Raising a 2-RDM bound without knowing the answer: three C–N σ bonds of trimethylamine with its N–C4 bond stretched to 2.80 Å

Trimethylamine (C₃H₉N, SMILES CN(C)C, with its heavy atoms numbered from the left), with its N–C4 bond stretched from 1.45 to 2.80 Å. Bond lengths in Å: C1–N, N–C3 1.45. We keep 6 electrons in 6 localized RHF/6-31G* orbitals, and freeze the other 28. Filled in the mean field: 1 = σ(C1–N), 2 = σ(N–C3), 3 = σ(N–C4). Empty: 4 = σ*(N–C4), 5 = σ*(C1–N), 6 = σ*(N–C3).

H = Σ h_pq E_pq + ½ Σ (pq|rs)(E_pq E_rs − δ_qr E_ps), where E_pq = a_p†a_q + b_p†b_q, and a and b annihilate up and down electrons. Our bounds are for this finite model, defined by these rounded integrals, with h_pq = h_qp, (pq|rs) = (qp|rs) = (rs|pq) and all others zero. Repulsion integrals under 15 were replaced by their mean field. All energies are in millihartree.
h11 = −3249, h22 = −3249, h33 = −2149, h44 = −2069, h55 = −2130, h66 = −2130, h12 = −232, h13 = −31, h15 = 430, h16 = −49, h23 = −31, h25 = 49, h26 = −430, h34 = −679, h35 = 35, h36 = −35, h45 = 2, h46 = −2, h56 = 43
(11|11) = 768, (11|22) = 477, (11|33) = 371, (11|44) = 384, (11|55) = 675, (11|66) = 450, (22|22) = 768, (22|33) = 371, (22|44) = 384, (22|55) = 450, (22|66) = 675, (33|33) = 409, (33|44) = 424, (33|55) = 346, (33|66) = 346, (44|44) = 465, (44|55) = 363, (44|66) = 363, (55|55) = 655, (55|66) = 427, (66|66) = 655
(12|12) = 23, (13|13) = 24, (14|14) = 22, (15|15) = 167, (16|16) = 20, (23|23) = 24, (24|24) = 22, (25|25) = 20, (26|26) = 167, (34|34) = 183, (45|45) = 17, (46|46) = 17, (56|56) = 20
(11|12) = 27, (11|15) = −61, (11|25) = −32, (11|26) = 120, (11|34) = 173, (11|35) = −17, (11|46) = −20, (22|12) = 27, (22|15) = −120, (22|16) = 32, (22|26) = 61, (22|34) = 173, (22|36) = 17, (22|45) = 20, (33|13) = 15, (33|15) = −73, (33|23) = 15, (33|26) = 73, (33|34) = 32, (44|15) = −89, (44|26) = 89, (44|34) = 24, (55|12) = 15, (55|15) = −26, (55|25) = −23, (55|26) = 116, (55|34) = 158, (55|35) = −15, (55|46) = −17, (66|12) = 15, (66|15) = −116, (66|16) = 23, (66|26) = 26, (66|34) = 158, (66|36) = 15, (66|45) = 17
(12|15) = −15, (12|16) = 17, (12|25) = −17, (12|26) = 15, (12|56) = −15, (13|14) = 22, (13|45) = −16, (14|45) = −17, (15|26) = −58, (15|34) = −63, (16|56) = −17, (23|24) = 22, (23|46) = 16, (24|46) = 17, (25|56) = 17, (26|34) = 63

We want a good lower bound on the energy E of the lowest singlet, and will compare with a trial state only at the end. The variational 2-RDM (two-electron reduced density matrix) lower bound, or bootstrap, is a semidefinite program. Its unknowns are the one- and two-body moments (expectation values), and it minimizes ⟨H⟩ under conditions that the true state meets. The moments that it finds, the minimizer, need not be those of any state. They can be taken real, and averaged over spin rotations. We start with the sum rules ⟨N⟩ = 6, ⟨E_pq N⟩ = 6⟨E_pq⟩ and ⟨S²⟩ = 0, and with ⟨O†O⟩ ≥ 0 for every O that removes two electrons (the P condition), adds two (Q) or moves one (G). At each step we try further conditions, going on to larger ones, up to a limit, if none gains much. We shortlist them by their results, and from that list keep the cheapest that gains at least two thirds as much as the best.

For orbital 1, say, α1 = a1†a1, β1 = b1†b1, α1′ = 1 − α1, n1 = E11, m1 = 2 − n1, S1 is its spin, and z1, s1 and d1 project on zero, single and double occupation. Numbers are computed in floating point unless they are called proved. Proved bounds are rounded outwards. Unproved energies and gains can be off by 1 in their last digit, as we round them so that they add up. Working uses the printed numbers, an expectation value given without working uses the unrounded moments, and a 0 may be a small number rounded.

Step 1. P, Q and G give −10742.080. We show a few of the moments, rounded, in units of 10⁻⁵.
moment | meaning | minimizer
m3 | holes in σ(N–C4) | 32535
n4 | electrons in σ*(N–C4) | 32464
n5 | electrons in σ*(C1–N) | 2097
m3n4 | holes in σ(N–C4) times electrons in σ*(N–C4) | 64608
m1n5 | holes in σ(C1–N) times electrons in σ*(C1–N) | 3655
m2n6 | holes in σ(N–C3) times electrons in σ*(N–C3) | 3655
S1·S5 | spin correlation of σ(C1–N) and σ*(C1–N) | −255
S2·S6 | spin correlation of σ(N–C3) and σ*(N–C3) | −255
S4·S5 | spin correlation of σ*(N–C4) and σ*(C1–N) | −154
E43² | a pair from σ(N–C4) to σ*(N–C4) | −72937
E51² | a pair from σ(C1–N) to σ*(C1–N) | −17179
E62² | a pair from σ(N–C3) to σ*(N–C3) | −17179

Erdahl's T1 condition is ⟨O†O + OO†⟩ ≥ 0 for any sum O of products of three annihilators. The three-body terms cancel. T2 is like T1, but for products of a creator followed by two annihilators. The negative eigenvalues of the whole T1 matrix, over spin orbitals, add up to −10147 in those units, with most weight on products of the orbitals 345 (9%), 346 (9%), 135 (7%) and 236 (7%). Those of T2 add up to −51881, led by 3†34 (5%), 4†34 (5%), 1†34 (3%) and 2†34 (3%).

To find the numbered tests, we scan thousands of simple inequalities at the minimizer, and pick a few that it breaks, favouring short ones with a large estimated gain.

(1) The spin of σ(N–C4) can't pair fully with σ(C1–N), σ(N–C3) and σ*(N–C4) at once. They have spin j ≤ 3/2, and its product with a spin ½ is at least −(j + 1)/2. So S3·(S1 + S2 + S4) ≥ −(5/4) s3.
⟨(5/4) s3 + S1·S3 + S2·S3 + S3·S4⟩ = (5/4)(173) + (−95) + (−95) + (−108) ≈ −82, which is impossible.

(2) This tests the amplitude for moving a pair from σ*(C1–N) to σ*(N–C3) with the T1 operators u = a2a6b6 and v = a2a5b5, writing (u,v) for ⟨u†v + vu†⟩.
(u,u) = ⟨α2α6β6 + α2′α6′β6′⟩ = ⟨½ m2 + d6 − ½ m2n6⟩ = ½(2062) + 833 − ½(3655) = 36.5
(v,v) = ⟨α2α5β5 + α2′α5′β5′⟩ = ⟨½ m2 + d5 − ½ m2n5⟩ = ½(2062) + 833 − ½(608) = 1560
(u,v) = ⟨a6†b6†b5a5⟩ = ⟨½ E65²⟩ = ½(756) = 378
For O = 5u − v, (O,O) = 25(36.5) + 1560 − 10(378) = −1307.5, which is impossible.

Braces limit O to some orbitals. Three sets in braces give the orbitals for each of O's three factors. Doublet or quartet limits O to that spin. We can ask that a few orbitals have a positive reduced density matrix, with only the electron numbers and spins that the other orbitals can complete. Its higher moments are new unknowns, shared with any other condition on those orbitals. A triangle inequality says that the probabilities of an occupation pattern on three spin orbitals and of its opposite have a nonnegative sum.
A condition's cost is its number of Lagrange multipliers: one for an equation or inequality, and r(r + 1)/2 for each spin block with r rows, which makes 2034 for P, Q and G. Its least eigenvalue is that of its matrix at the current minimizer, in the moments' units, with a row for each distinct product of operators. Its gain is the rise in the bound when we add it and solve again. A density matrix has a row for each allowed state. Higher moments are chosen to make the least eigenvalue as large as possible, even where kept conditions share them.
To search for good orbitals for a type of condition, we estimate the gains of many choices, solve with up to three of the most promising, and list the best. Other candidates may just take the orbitals of a numbered test. In all we solve with 17 conditions, and list 9.
condition | cost | least eigenvalue | gain
(1) alone | 1 | – | 0.016
T1 on {2}{5,6}{5,6} | 11 | −52 | 0.061
T2 on {3,6} | 39 | −39 | 0.004
density matrix of {3,4,5} | 105 | −14 | 0.191
(2) for every choice of orbitals | 120 | – | 0.084
T1 on {2,3,4}{2,4,6}{2,4,6} | 163 | −290 | 0.798
quartet T2 on {1,3,5}†{1,4,5}{3,4,5} | 171 | −285 | 0.726
density matrices of {1,5,6} and {2,5,6} | 210 | −8.3 | 0.198
all triangle inequalities | 440 | 5.1 | 0.000
We keep T1 on {2,3,4}{2,4,6}{2,4,6}, and the bound rises to −10741.282.

Step 2. The unit is now 10⁻⁴. From here on we mostly pick moments that have changed a lot, or that a test below depends on.
moment | meaning | last minimizer | minimizer
z3 | σ(N–C4) empty | 1618 | 1602
m2n4 | holes in σ(N–C3) times electrons in σ*(N–C4) | 158 | 265
n4n6 | electrons in σ*(N–C4) times electrons in σ*(N–C3) | 158 | 260
S1·S4 | spin correlation of σ(C1–N) and σ*(N–C4) | 9 | 14
E51E43 | electrons from σ(C1–N) to σ*(C1–N) and from σ(N–C4) to σ*(N–C4) | 918 | 955

The negative eigenvalues of T1 add up to −1051, led by 345 (9%), 135 (7%), 145 (7%) and 346 (7%). Those of T2 add up to −5168, led by 4†36 (5%), 3†24 (4%), 3†34 (4%) and 4†34 (4%).

(3) This tests the amplitude for moving two electrons from σ(C1–N) and σ*(N–C4) to σ(N–C4) and σ*(C1–N) with the T1 operators u = a1b3a5, v = a3b3a4 and w = a1b1a4.
(u,u) = ⟨α1β3α5 + α1′β3′α5′⟩ = ⟨½ n5 + ¼ m1m3 − ¼ m1n5 − ¼ m3n5 − ⅓ S1·S3 + ⅓ S1·S5 − ⅓ S3·S5⟩ = ½(214) + ¼(167) − ¼(367) − ¼(183) − ⅓(−15) + ⅓(−26) − ⅓(12) ≈ 3.6
(v,v) = ⟨α3β3α4 + α3′β3′α4′⟩ = ⟨½ n4 + z3 − ½ m3n4⟩ = ½(3227) + 1602 − ½(6410) = 10.5
(w,w) = ⟨α1β1α4 + α1′β1′α4′⟩ = ⟨½ n4 + z1 − ½ m1n4⟩ = ½(3227) + 84 − ½(163) = 1616
(u,v) = ⟨a1†a5†a4a3⟩ = ⟨⅙ E13E54 − ⅙ E53E14⟩ = ⅙(5) − ⅙(14) = −1.5
(u,w) = ⟨a5†b3†b1a4⟩ = ⟨⅓ E31E54 + ⅙ E51E34⟩ = ⅓(627) + ⅙(−505) ≈ 125
(v,w) = ⟨a3†b3†b1a1⟩ = ⟨½ E31²⟩ = ½(152) = 76
For O = 12u + 5v − w, (O,O) = 144(3.6) + 25(10.5) + 1616 + 120(−1.5) − 24(125) − 10(76) ≈ −1543, which is impossible.

(4) The spin of σ(C1–N) can couple to σ*(N–C4) only while that holds one electron, and S1·S4 is −¾ in a singlet and ¼ in a triplet. So S1·S4 ≤ ¼ s4.
⟨¼ s4 − S1·S4⟩ = ¼(41) − 14 = −3.75, which is impossible.

We solve with 15 conditions, and list 11.
condition | cost | least eigenvalue | gain
(4) alone | 1 | – | 0.005
(3) with any coefficients | 6 | −9.5 | 0.116
(4) for every choice of orbitals | 30 | – | 0.007
T1 on {1,3}{1,3}{4,5} | 39 | −15 | 0.177
density matrix of {1,3,4} | 105 | −1.5 | 0.226
T1 on {4,5}{1,3,4}{1,4,5} | 146 | −27 | 0.698
quartet T2 on {1,3,5}†{1,4,5}{3,4,5} | 171 | −26 | 0.702
quartet T2 on {1,3,4,5} | 300 | −30 | 1.029
density matrices of {1,3,4}, {1,4,5} and {3,4,5} | 315 | −1.5 | 0.364
T2 on {1,3,4} | 423 | −17 | 0.116
all triangle inequalities | 440 | 0.71 | 0.000
We keep T1 on {4,5}{1,3,4}{1,4,5}, and the bound rises to −10740.584.

Step 3.
moment | meaning | last minimizer | minimizer
m3 | holes in σ(N–C4) | 3232 | 3215
m1n4 | holes in σ(C1–N) times electrons in σ*(N–C4) | 163 | 233
n4n5 | electrons in σ*(N–C4) times electrons in σ*(C1–N) | 164 | 229
E42E63 | electrons from σ(N–C3) to σ*(N–C4) and from σ(N–C4) to σ*(N–C3) | 149 | 116
E63E35 | electrons from σ(N–C4) to σ*(N–C3) and from σ*(C1–N) to σ(N–C4) | −45 | −70

The negative eigenvalues of T1 add up to −1081, led by 345 (7%), 346 (7%), 145 (6%) and 246 (6%). Those of T2 add up to −5093, led by 4†36 (4%), 4†35 (4%), 3†24 (4%) and 3†34 (4%).

(5) This tests the amplitude for moving an electron from σ*(C1–N) to σ*(N–C3) with the T1 operators u = a3a4a5 and v = a3a4a6.
(u,u) = ⟨α3α4α5 + α3′α4′α5′⟩ = ⟨½ m3 − ¼ m3n4 − ¼ m3n5 + ¼ n4n5 + ⅓ S3·S4 + ⅓ S3·S5 + ⅓ S4·S5⟩ = ½(3215) − ¼(6369) − ¼(243) + ¼(229) + ⅓(−15) + ⅓(6) + ⅓(−17) ≈ 3.1
(v,v) = ⟨α3α4α6 + α3′α4′α6′⟩ = ⟨½ m3 − ¼ m3n4 − ¼ m3n6 + ¼ n4n6 + ⅓ S3·S4 + ⅓ S3·S6 + ⅓ S4·S6⟩ = ½(3215) − ¼(6369) − ¼(252) + ¼(239) + ⅓(−15) + ⅓(6) + ⅓(−17) ≈ 3.3
(u,v) = ⟨−a6†a5α3′ + a6†a5α4⟩ = ⟨−⅙ E65m3 + ⅙ E65n4 − ⅙ E63E35 − ⅙ E45E64⟩ = −⅙(−74) + ⅙(−50) − ⅙(−70) − ⅙(35) ≈ 9.8
For O = u − v, (O,O) = 3.1 + 3.3 − 2(9.8) = −13.2, which is impossible.

(6) This tests the amplitude for moving an electron from σ*(C1–N) to σ*(N–C3) with the T2 operators u = E53a4 and v = E63a4.
(u,u) = ⟨n4 − ½ m3n4 + ½ m3n5 − ½ n4n5 − 2 S3·S5⟩ = 3210 − ½(6369) + ½(243) − ½(229) − 2(6) = 20.5
(v,v) = ⟨n4 − ½ m3n4 + ½ m3n6 − ½ n4n6 − 2 S3·S6⟩ = 3210 − ½(6369) + ½(252) − ½(239) − 2(6) = 20
(u,v) = ⟨−½ E65n4 + E63E35⟩ = −½(−50) + (−70) = −45
For O = u + v, (O,O) = 20.5 + 20 + 2(−45) = −49.5, which is impossible.

We solve with 15 conditions, and list 9.
condition | cost | least eigenvalue | gain
(5) with any coefficients | 3 | −6.8 | 0.041
(6) with any coefficients | 3 | −26 | 0.015
T2 on {5,6}†{3}{4} | 13 | −13 | 0.015
quartet T2 on {1,2,3,4}†{2,4,6}{3,4,6} | 300 | −29 | 0.253
T1 on {5,6}{1,2,3}{4,5,6} | 345 | −24 | 0.408
density matrices of {1,2,5}, {1,2,6}, {3,4,6} and {3,5,6} | 420 | −2.0 | 0.231
T2 on {1,2,5} | 423 | −4.5 | 0.032
density matrix of {1,2,5,6} | 860 | −0.59 | 0.609
density matrix of {3,4,5,6} | 860 | −1.9 | 0.525
We keep T1 on {5,6}{1,2,3}{4,5,6}, and the bound rises to −10740.176.

Step 4.
moment | meaning | last minimizer | minimizer
n5n6 | electrons in σ*(C1–N) times electrons in σ*(N–C3) | 76 | 56
S5·S6 | spin correlation of σ*(C1–N) and σ*(N–C3) | 0 | −4
E32E64 | electrons from σ(N–C3) to σ(N–C4) and from σ*(N–C4) to σ*(N–C3) | −417 | −421
E61E52 | electrons from σ(C1–N) to σ*(N–C3) and from σ(N–C3) to σ*(C1–N) | −434 | −355
E62E43 | electrons from σ(N–C3) to σ*(N–C3) and from σ(N–C4) to σ*(N–C4) | −918 | −914

The negative eigenvalues of T1 add up to −689, led by 345 (8%), 346 (7%), 336 (6%) and 244 (6%). Those of T2 add up to −3481, led by 4†36 (5%), 3†24 (5%), 4†35 (5%) and 3†14 (5%).

(7) This tests the amplitude for moving a pair from σ(N–C4) to σ*(N–C4) with the T2 operators u = E64a4, v = E23a4, w = E24a3 and x = E63a3.
(u,u) = ⟨½ n6 + d4 − ½ n4n6⟩ = 1562
(v,v) = ⟨m3 − ½ m2m3 + ½ m2n4 − ½ m3n4 − 2 S2·S3⟩ = 61
(w,w) = ⟨m3 − ½ m2m3 + ½ m2n4 − ½ m3n4 − 2 S2·S4⟩ = 23
(x,x) = ⟨1 − m3 − ½ n6 + z3 + ½ m3n6⟩ = 8396
(u,v) = ⟨½ E32E64⟩ = −210
(u,w) = ⟨−½ E32E64 − ½ E62E34⟩ = −31
(u,x) = ⟨½ E43²⟩ = −3627
(v,w) = ⟨−½ m3 + ¼ m2m3 − ¼ m2n4 + ¼ m3n4 + S2·S3 + S2·S4 − S3·S4⟩ = −10
(v,x) = ⟨−½ E42E63 − ½ E62E43⟩ = 405
(w,x) = ⟨½ E42E63⟩ = 52
For O = 5u + 3v + 2w + 2x, (O,O) = 25(1562) + 9(61) + 4(23) + 4(8396) + 30(−210) + 20(−31) + 20(−3627) + 12(−10) + 12(405) + 8(52) = −1029, which is impossible.

We solve with 15 conditions, and list 8.
condition | cost | least eigenvalue | gain
(7) with any coefficients | 10 | −25 | 0.050
density matrix of {3,4,5} | 105 | −1.8 | 0.077
density matrices of {1,4,5}, {2,4,6}, {3,4,5} and {3,4,6} | 420 | −1.9 | 0.200
T2 on {2,4,6} | 423 | −1.8 | 0.023
all triangle inequalities | 440 | 1.5 | 0.000
density matrix of {1,2,5,6} | 860 | −0.38 | 0.442
quartet T2 on {2,3,4}†{1,3,4,5,6}{2,3,4,5,6} | 1035 | −34 | 0.609
T1 on {1,2,3,4}{1,2,3,4}{2,3,4,5,6} | 1514 | −38 | 0.904
We keep quartet T2 on {2,3,4}†{1,3,4,5,6}{2,3,4,5,6}, and the bound rises to −10739.567.

Step 5. The unit is now 10⁻⁵.
moment | meaning | last minimizer | minimizer
n6 | electrons in σ*(N–C3) | 2007 | 1980
z2 | σ(N–C3) empty | 745 | 731
m1n4 | holes in σ(C1–N) times electrons in σ*(N–C4) | 2383 | 755
m2m3 | holes in σ(N–C3) times holes in σ(N–C4) | 2347 | 709
E51E34 | electrons from σ(C1–N) to σ*(C1–N) and from σ*(N–C4) to σ(N–C4) | −4901 | −4543

The negative eigenvalues of T1 add up to −2232, led by 156 (9%), 234 (8%), 256 (7%) and 134 (7%). Those of T2 add up to −10563, led by 4†34 (7%), 3†34 (6%), 6†34 (3%) and 5†34 (3%).

(8) This tests the amplitude for moving an electron from σ*(N–C4) to σ*(N–C3) with the T1 operators u = a2b2a6, v = a1b1a6, w = a3b3a4 and x = a2b2a4.
(u,u) = ⟨α2β2α6 + α2′β2′α6′⟩ = ⟨½ n6 + z2 − ½ m2n6⟩ = 67
(v,v) = ⟨α1β1α6 + α1′β1′α6′⟩ = ⟨½ n6 + z1 − ½ m1n6⟩ = 1434
(w,w) = ⟨α3β3α4 + α3′β3′α4′⟩ = ⟨½ n4 + z3 − ½ m3n4⟩ = 94
(x,x) = ⟨α2β2α4 + α2′β2′α4′⟩ = ⟨½ n4 + z2 − ½ m2n4⟩ = 16384
(u,v) = ⟨a2†b2†b1a1⟩ = ⟨½ E21²⟩ = 228
(u,w) = 0
(u,x) = ⟨a6†a4 − a6†a4α2′ − a6†a4β2′⟩ = ⟨½ E64 − ½ E64m2⟩ = 813
(v,w) = 0
(v,x) = 0
(w,x) = ⟨a3†b3†b2a2⟩ = ⟨½ E32²⟩ = 312
For O = 19u − 3v + 3w − x, (O,O) = 361(67) + 9(1434) + 9(94) + 16384 − 114(228) + 114(0) − 38(813) − 18(0) + 6(0) − 6(312) = −4435, which is impossible.

We solve with 13 conditions, and list 8.
condition | cost | least eigenvalue | gain
(8) alone | 1 | – | 0.011
(8) with any coefficients | 10 | −12 | 0.011
T2 on {1,4,5} | 423 | −13 | 0.014
T1 on {3,4}{1,3,5,6}{1,4,5,6} | 573 | −74 | 0.146
density matrix of {1,2,5,6} | 860 | −3.3 | 0.398
quartet T2 on {1,2,3,4,5}†{1,4,5,6}{3,4,5,6} | 1275 | −70 | 0.261
T1 on {1,2,3,4}{1,2,3,4}{2,3,4,5,6} | 1514 | −82 | 0.354
density matrices of {1,2,5,6} and {1,3,4,5} | 1720 | −3.3 | 0.670
We keep the density matrices of {1,2,5,6} and {1,3,4,5}, and the bound rises to −10738.897.

Step 6. The unit is now 10⁻⁴.
moment | meaning | last minimizer | minimizer
m1m2 | holes in σ(C1–N) times holes in σ(N–C3) | 53 | 23
m1n6 | holes in σ(C1–N) times electrons in σ*(N–C3) | 60 | 27
n5n6 | electrons in σ*(C1–N) times electrons in σ*(N–C3) | 51 | 21
E21² | a pair from σ(C1–N) to σ(N–C3) | 46 | 31
E31² | a pair from σ(C1–N) to σ(N–C4) | 78 | 57

The negative eigenvalues of T1 add up to −54, led by 346 (12%), 234 (11%), 334 (8%) and 344 (7%). Those of T2 add up to −404, led by 4†34 (16%), 3†34 (13%), 6†34 (3%) and 4†44 (3%).

T2′ extends T2 by letting each of its two squares add its own single annihilators, on any of the same orbitals, to O.
We solve with 17 conditions, and list 12.
condition | cost | least eigenvalue | gain
all triangle inequalities | 440 | 1.3 | 0.000
density matrix of {1,2,5,6} | 860 | 0 | 0.000
density matrix of {2,3,4,6} | 860 | −0.13 | 0.242
quartet T2 on {1,2,3,4,5,6}†{1,3,4,6}{2,3,4,6} | 1830 | −3.8 | 0.159
T2 on {2,3,4,6} | 2380 | −3.8 | 0.105
all of T1 | 2695 | −4.8 | 0.299
T2′ on {2,3,4,6} | 2928 | −4.8 | 0.118
quartet T2 | 4095 | −5.1 | 0.292
T2 on {1,2,3,4,5,6}†{2,3,4,6}{2,3,4,6} | 5322 | −6.3 | 0.212
T2 on {2,3,4,5,6} | 9150 | −7.5 | 0.224
T2′ on {1,2,3,4,5,6}†{3,4}{1,2,3,4,5,6} | 10263 | −37 | 0.734
T2′ on {2,3,4,5,6} | 10455 | −9.6 | 0.264
The last addition has cut the gain of the density matrix of {1,2,5,6} from 0.398 to 0.000. We keep T2′ on {1,2,3,4,5,6}†{3,4}{1,2,3,4,5,6}, and the bound rises to −10738.163.

We stop here, at our limit of six steps.

How much is still missing? The bound has risen by 3.917, while the sum of T2's negative eigenvalues, in units of 10⁻⁴, has gone from −5188 to −59. But that sum can't see what T2 itself misses, so a small one doesn't mean a small gap. To know, we need an upper bound.
A configuration lists the number of electrons in each orbital. The upper bound comes from a trial state, here the lowest singlet eigenvector, at −10737.673. Its main configurations, with their weights rounded down, are 222000 82.4%, 220200 15.4%, 022020 0.54%, 202002 0.54%, 121110 0.17%, 211101 0.17%. So the gap was 4.407 and is now 0.490, with 89% of it closed.

These six additions cost 13672. Leaving out each addition in turn would lose 0.000, 0.000, 0.010, 0.005, 0.475 and 0.734. So T1 on {2,3,4}{2,4,6}{2,4,6}, for one, could now be dropped. For comparison, P, Q and G would leave 1.154 with all of T1 at a cost of 2695, or 0.114 with all of T2′ at a cost of 30201.

For the conditions that we kept, the Lagrange multipliers write H as a constant plus terms with nonnegative expectation values (a sum-of-squares certificate, too long to print). Rounding them and the trial state, checking in exact arithmetic and rounding the result outwards proves −10738.163 ≤ E ≤ −10737.673.
Evaluating the certificate in the trial state shows where the remaining gap is, rounded so as to add up: 0.022 in P, 0.015 in Q, 0.195 in G, 0.025 in T1 on {5,6}{1,2,3}{4,5,6}, 0.022 in quartet T2 on {2,3,4}†{1,3,4,5,6}{2,3,4,5,6}, 0.075 in the density matrices of {1,2,5,6} and {1,3,4,5} and 0.136 in T2′ on {1,2,3,4,5,6}†{3,4}{1,2,3,4,5,6}. The other conditions have under 0.001 each.